Certified bond orders and spin densities of a seven-site cluster with 17 bonds in the attractive Hubbard model

The seven sites have one orbital each, and the 17 bonds are 1–2–3–4, 5–6, 1–3, 1–4, 1–5, 1–6, 1–7, 2–4, 2–5, 2–6, 2–7, 3–5, 3–6, 3–7 and 5–7. The Hamiltonian is H = −t Σ hᵢⱼ + U Σ nᵢ↑nᵢ↓, where hᵢⱼ = Σσ (c†ᵢσ cⱼσ + h.c.) hops along a bond. Here t = 1 and U = −2, so energies are in units of t.

Consider the lowest state of this finite lattice model with seven electrons and total spin S = Sᶻ = 1/2, or the equal mixture if there are several. We bound its expectation values of 12 local operators X, such as h₁₄, Sᶻ₅, n₁↑n₁↓ and S₁·S₄. A bond's order is ⟨hᵢⱼ⟩/2.

Bounds are rounded outwards (lower ones down, upper ones up). Ratios and percentages come from the printed numbers.

The one-electron levels are −5.044, −0.423, 0, 1 (twice), 1.299 and 2.167, so seven free electrons leave an open shell, with one in the two orbitals at 1. A Lanczos vector of spin 1/2 over 1225 determinants shows that the lowest doublet has ⟨H⟩ ≤ −14.0776, against −13.9547 for the best determinant found, a correlation energy of 0.1229. So that doublet's ⟨X⟩ lies between the least and greatest values over all moments that obey its ceiling on ⟨H⟩, make ⟨A†B⟩ a positive semidefinite matrix, and have ⟨A†Z⟩ = 0 for Z = Σnᵢ − 7 and the total Sᶻ − 1/2 and S⁺. They are also invariant under the 12 permutations of the sites that preserve H. A and B run over 1, cᵢσ, nᵢ, nᵢ↑nᵢ↓, cᵢ↑cᵢ↓ and the spins Sᵢ and the families below, together with adjoints, spin-rotated images and i ↔ j.

level | added | moments | ⟨H⟩ ≥ | room under the ceiling | room/correlation energy | seconds for all X
1 | nᵢ↓cᵢ↑ on the 7 sites | 154 | −14.4195 | 0.3419 | 278% | 1.9
2 | c†ⱼ↓cᵢ↑cᵢ↓ on the 17 bonds; nᵢcⱼ↑ on the 17 bonds | 667 | −14.1252 | 0.0476 | 39% | 24
3 | c†c and cc on all 21 pairs (the D, Q and G conditions); c†ₖ↓cᵢ↑cᵢ↓ on the 4 pairs i, k two bonds apart; nᵢcₖ↑ on the 4 pairs i, k two bonds apart; Sᶻᵢcⱼ↑ + S⁻ᵢcⱼ↓ on the 17 bonds | 1509 | −14.0791 | 0.0015 | 1.2% | 240
4 | stationarity conditions, ⟨[H, A†B]⟩ = 0, true of any eigenstate, for A and B of the form cᵢ↑ or nᵢ↓cᵢ↑ | 1509 | −14.0789 | 0.0013 | 1.1% | 220

Each end of each interval on ⟨X⟩ has its own verified certificate.

X | level 1 | level 2 | level 3 | level 4 | symmetry-averaged trial state
h₁₂ | [0.10, 0.94] | [0.41, 0.79] | [0.6783, 0.7182] | [0.6856, 0.7051] | 0.7044
h₁₄ | [0.36, 0.99] | [0.60, 0.84] | [0.7151, 0.7573] | [0.7339, 0.7385] | 0.7373
h₁₅ | [0.00, 0.81] | [0.23, 0.60] | [0.3705, 0.4383] | [0.3977, 0.4129] | 0.4039
h₁₆ | [0.22, 0.67] | [0.412, 0.590] | [0.5086, 0.5393] | [0.5212, 0.5267] | 0.5251
h₅₆ | [0.12, 1.13] | [0.25, 0.84] | [0.3278, 0.3961] | [0.3480, 0.3844] | 0.3498
h₁₄ − h₅₆ | [−0.49, 0.55] | [−0.12, 0.47] | [0.3373, 0.4096] | [0.3502, 0.3898] | 0.3875
Sᶻ₁ | [−0.04, 0.19] | [−0.006, 0.134] | [0.0056, 0.0180] | [0.0073, 0.0165] | 0.0074
Sᶻ₅ | [−0.12, 0.39] | [0.02, 0.32] | [0.2446, 0.2787] | [0.2509, 0.2688] | 0.2680
n₁↑n₁↓ | [0.01, 0.43] | [0.032, 0.172] | [0.0399, 0.0511] | [0.0417, 0.0496] | 0.0420
n₄↑n₄↓ | [0.16, 0.90] | [0.45, 0.73] | [0.5844, 0.6299] | [0.6040, 0.6098] | 0.6075
S₁·S₄ | [−0.29, 0.18] | [−0.23, 0.15] | [−0.0480, −0.0415] | [−0.0453, −0.0438] | −0.0449
S₅·S₆ | [−0.30, 0.28] | [−0.22, 0.22] | [0.0130, 0.0228] | [0.0146, 0.0205] | 0.0202

Level 3 proves that ⟨h₁₄⟩ > ⟨h₅₆⟩. Subtracting level 4's intervals of h₁₄ and h₅₆ would give [0.3495, 0.3905], 1.04 times as wide as bounding the difference itself.

A worse trial state raises the ceiling. At level 3 the interval for h₅₆ then grows like this:

ceiling raised by | room | interval | width/√room
0 | 0.0015 | [0.3278, 0.3961] | 1.8
0.001 | 0.0025 | [0.3197, 0.4107] | 1.8
0.004 | 0.0055 | [0.3030, 0.4474] | 1.9
0.02 | 0.0215 | [0.2568, 0.5987] | 2.3

From the first row to the third, the width goes as the room to the power 0.58.